Casimir bounds for Cu₁₁ as an elongated pentagonal pyramid

All 11 sites are Cu²⁺ (s = 1/2). H = Σ J Sᵢ·Sⱼ over 20 bonds (model values, cm⁻¹):
J = 40 on the path 1–2–…–5, the path 6–7–…–10, 1–5, 1–6, 1–11, 2–7, 2–11, 3–8, 3–11, 4–9, 4–11, 5–10, 5–11, 6–10
Bound E₀, the lowest of its 2048 energies, by splitting H into solvable pieces.

Bounds are rounded outwards (lower ones down, upper ones up). Gaps, the slack and its shares come from the printed numbers.

If H is a sum of pieces, E₀ is at least the sum of their lowest eigenvalues. S(A) sums the spins on the sites A, so S(A)² = Σ s(s+1) + 2Σ Sᵢ·Sⱼ. Two such spins of sizes a and b, coupled to c (written a ⊗ b → c), have S(A)·S(B) = [c(c+1) − a(a+1) − b(b+1)]/2. Images are under the 10 symmetries generated by (2 5)(3 4)(7 10)(8 9) and (1 2 3 4 5)(6 7 8 9 10).

Minimizing each bond, E₀ ≥ −20×40×(1/2)×(1/2 + 1) = −600. That would need S₁₁·S(1…5) = −5×0.75 = −3.75, below its minimum −1.75.

A star is a site with some of its neighbours. A linear program shares the couplings among stars:
  20 S₁₁·S(1…5) ≥ −20×(1/2)×(5/2 + 1) = −35
  20 S₁·S(2,5,6,11) ≥ −20×(1/2)×(2 + 1) = −30; likewise S₂·S(1,3,7,11), S₃·S(2,4,8,11), S₄·S(3,5,9,11) and S₅·S(1,4,10,11)
  20 S₆·S(1,7,10) ≥ −20×(1/2)×(3/2 + 1) = −25; likewise S₇·S(2,6,8), S₈·S(3,7,9), S₉·S(4,8,10) and S₁₀·S(5,6,9)
Pairs in several pieces get their full J: 2×20 = 40 on 1–2, 1–6, 1–11, 6–7 (and pairs equivalent by symmetry). So E₀ ≥ −35 − 5×30 − 5×25 = −310. No weights do better: ⟨Sᵢ·Sⱼ⟩ = −0.45 on 1–2, 1–5, 2–3, 3–4, 4–5; −0.25 on 1–6, 2–7, 3–8, 4–9, 5–10; −0.35 on 1–11, 2–11, 3–11, 4–11, 5–11; −0.5 on 6–7, 6–10, 7–8, 8–9, 9–10 obeys all such inequalities at this energy. But it makes S(1,2,11)² = 2.25 + 2×(−0.45 − 2×0.35) = −0.05, below its minimum 0.75.

Adding triangles:
  15 S₁·S(2,5,6,11) ≥ −15×(1/2)×(2 + 1) = −22.5; likewise S₂·S(1,3,7,11), S₃·S(2,4,8,11), S₄·S(3,5,9,11) and S₅·S(1,4,10,11)
  20 S₆·S(1,7,10) ≥ −20×(1/2)×(3/2 + 1) = −25; likewise S₇·S(2,6,8), S₈·S(3,7,9), S₉·S(4,8,10) and S₁₀·S(5,6,9)
  5 S₁·S(6,11) ≥ −5×(1/2)×(1 + 1) = −5; likewise S₂·S(7,11), S₃·S(8,11), S₄·S(9,11) and S₅·S(10,11)
  5 S(1,2,11)² ≥ 5×(1/2)×(3/2) = 3.75; likewise S(1,5,11)², S(2,3,11)², S(3,4,11)² and S(4,5,11)²
Pairs in several pieces get their full J: 2×15 + 10 = 40 on 1–2; 20 + 15 + 5 = 40 on 1–6; 15 + 2×10 + 5 = 40 on 1–11; 2×20 = 40 on 6–7 (and pairs equivalent by symmetry). Subtract the squares' s(s+1) terms, 75×0.75 = 56.25. So E₀ ≥ −5×22.5 − 5×25 − 5×5 + 5×3.75 − 56.25 = −300. Bicliques such as S(1,3)·S(2,11) gain nothing.

S(A)², S(B)² and S(A)·S(B) commute, so mixed pieces are solvable too, bonded or not:
  −0.6 S₆·S(2,5,7,8,11) + 0.1 S(2,5,7,8,11)² is least at 1/2 ⊗ 3/2 → 2: −0.6×0.75 + 0.1×3.75 = −0.075 [10 images]
  −1.4 S₁·S(2,3,4,7) + 0.3 S(2,3,4,7)² is least at 1/2 ⊗ 1 → 3/2: −1.4×0.5 + 0.3×2 = −0.1 [10 images]
  17.6 S₁·S(2,5,6,11) + 2.2 S(2,5,6,11)² is least at 1/2 ⊗ 2 → 3/2: 17.6×(−1.5) + 2.2×6 = −13.2 [5 images]
  2.6 S(1,11)·S(2,5,6) + 3.25 S(1,11)² − 0.2 S(2,5,6)² is least at 1 ⊗ 3/2 → 1/2: 2.6×(−2.5) + 3.25×2 − 0.2×3.75 = −0.75 [5 images]
  −2.2 S(1,11)·S(6,7,10) + 0.55 S(1,11)² + 0.75 S(6,7,10)² is least at 1 ⊗ 1/2 → 3/2: −2.2×0.5 + 0.55×2 + 0.75×0.75 = 0.5625 [5 images]
  −S(6,7)·S(3,8,9) + 0.25 S(6,7)² + 0.35 S(3,8,9)² is least at 1 ⊗ 1/2 → 3/2: −0.5 + 0.25×2 + 0.35×0.75 = 0.2625 [10 images]
  18.7 S₆·S(1,7,10) + 2.85 S(1,7,10)² is least at 1/2 ⊗ 3/2 → 1: 18.7×(−1.25) + 2.85×3.75 = −12.6875 [5 images]
  0.3 S₁·S₆ ≥ −0.3×(1/2)×(1/2 + 1) = −0.225; likewise S₂·S₇, S₃·S₈, S₄·S₉ and S₅·S₁₀
  −5.4 S₁·S₇ ≥ −5.4×(1/2)×(1/2) = −1.35; likewise S₁·S₁₀, S₂·S₆, S₂·S₈, S₃·S₇, S₃·S₉, S₄·S₈, S₄·S₁₀, S₅·S₆ and S₅·S₉
Pairs in several pieces get their full J: 2×17.6 + 2×2.6 + 4×0.6 − 2×1.4 = 40 on 1–2; 4.4 + 2×0.6 + 2×0.2 − 0.4 − 4×1.4 = 0 on 1–3; 18.7 + 17.6 + 2.6 + 2×0.7 + 2×0.6 + 0.3 + 2×0.2 − 2.2 = 40 on 1–6; 5.7 + 4.4 + 0.7 + 0.6 + 0.2 − 0.4 − 2×0.6 − 1 − 1.4 − 2.2 − 5.4 = 0 on 1–7; 0.6 + 2×0.2 − 1 = 0 on 1–8; 17.6 + 6.5 + 2×4.4 + 2×2.6 + 1.1 + 4×0.2 = 40 on 1–11; 2×18.7 + 2×1.5 + 2×0.7 + 2×0.5 + 2×0.2 − 2×0.6 − 2×1 = 40 on 6–7; 5.7 + 1.5 − 2×0.6 − 6×1 = 0 on 6–8; 4.4 + 2.6 + 4×0.2 − 2×0.6 − 3×2.2 = 0 on 6–11 (and pairs equivalent by symmetry). Subtract the squares' s(s+1) terms, 165.5×0.75 = 124.125. So E₀ ≥ −10×0.075 − 10×0.1 − 5×13.2 − 5×0.75 + 5×0.5625 + 10×0.2625 − 5×12.6875 − 5×0.225 − 10×1.35 − 124.125 = −268.25.

Any state's mean energy bounds E₀ from above. A collinear state with 2, 4, 5, 6, 8 down frustrates 1–11, 3–11, 4–5, 9–10 and gives −16×10 + 4×10 = −120. In a coupled state Sᵢ acts as gᵢS(A) (projection theorem), with g = 1 at first. Joining A to B adds the energy K times the product S(A)·S(B), where K = Σ J gᵢgⱼ over the bonds between them:
  Align S(1,3) to 1: g = 1/2.
  Align S(2,6,8) to 3/2: g = 1/3.
  Align S(4,10) to 1: g = 1/2.
  Align S(5,9) to 1: g = 1/2.
  S(2,6,8) with S₇, 3/2 ⊗ 1/2 → 1: product (2 − 3.75 − 0.75)/2 = −1.25, K = 3×40×(1/3) = 40, energy −50; g scales by (3.75 − 1.25)/2 = 5/4 and −1/4.
  S(2,6,7,8) with S₁₁, 1 ⊗ 1/2 → 3/2: product (3.75 − 2 − 0.75)/2 = 0.5, K = 40×(5/12) = 50/3, energy 25/3; g scales by (2 + 0.5)/3.75 = 2/3 and 1/3.
  S(4,10) with S(5,9), 1 ⊗ 1 → 0: product (0 − 2 − 2)/2 = −2, K = 4×40×(1/2)×(1/2) = 40, energy −80.
  S(1,3) with S(2,6,7,8,11), 1 ⊗ 3/2 → 1/2: product (0.75 − 2 − 3.75)/2 = −2.5, K = 4×40×(5/18)×(1/2) + 2×40×(1/3)×(1/2) = 320/9, energy −800/9.
So E₀ ≤ −50 + 25/3 − 80 − 800/9 = −1895/9, with S = 1/2 carried by S(1,2,3,6,7,8,11).

method | certified E₀ | relative gap to −233.89
20 bonds | ≥ −600.00 | 157%
+ 101 stars | ≥ −310.00 | 33%
+ 5 triangles | ≥ −300.00 | 28%
+ 10 bicliques | ≥ −300.00 | 28%
65 pieces as above | ≥ −268.25 | 15%
best mixed pieces found on pairs, ≤ 6 connected sites, stars or bicliques (<0.1 s) | ≥ −267.30 | 14%
SDP, ⟨O†O⟩ ≥ 0 for O linear in the spins (9 moments, <0.1 s) | ≥ −409.70 | 75%
SDP, O quadratic (123 moments, 0.1 s) | ≥ −242.72 | 3.8%
collinear | ≤ −120.00 | 49%
coupled | ≤ −210.55 | 10%
diagonalization (blocks ≤ 165, <0.1 s) | −233.90 to −233.89 | 0

Uncertified ⟨Sᵢ·Sⱼ⟩, averaged over images, in the ground state (coupled state in brackets): −0.295 (−0.239) on 1–2, −0.491 (−0.422) on 1–6, −0.088 (−0.125) on 1–11, −0.295 (−0.267) on 6–7. The last split's slack, −233.89 + 268.25 = 34.36, divides among its pieces by how far their means in that state (from unrounded correlations) exceed their minima:
piece | mean | minimum | share with images
2.6 S(1,11)·S(2,5,6) + 3.25 S(1,11)² − 0.2 S(2,5,6)² | 0.58 | −0.75 | 19%
18.7 S₆·S(1,7,10) + 2.85 S(1,7,10)² | −11.4 | −12.6875 | 19%
−2.2 S(1,11)·S(6,7,10) + 0.55 S(1,11)² + 0.75 S(6,7,10)² | 1.51 | 0.5625 | 14%
−1.4 S₁·S(2,3,4,7) + 0.3 S(2,3,4,7)² | 0.33 | −0.1 | 13%
−5.4 S₁·S₇ | −0.96 | −1.35 | 11%
−S(6,7)·S(3,8,9) + 0.25 S(6,7)² + 0.35 S(3,8,9)² | 0.57 | 0.2625 | 9%
17.6 S₁·S(2,5,6,11) + 2.2 S(2,5,6,11)² | −12.62 | −13.2 | 8%
−0.6 S₆·S(2,5,7,8,11) + 0.1 S(2,5,7,8,11)² | 0.12 | −0.075 | 6%
0.3 S₁·S₆ | −0.15 | −0.225 | 1%

Diagonalization finds S = 1/2 for the ground state. It puts other total spins, led by 3/2, above −186.63, so at least 47.26 cm⁻¹ higher.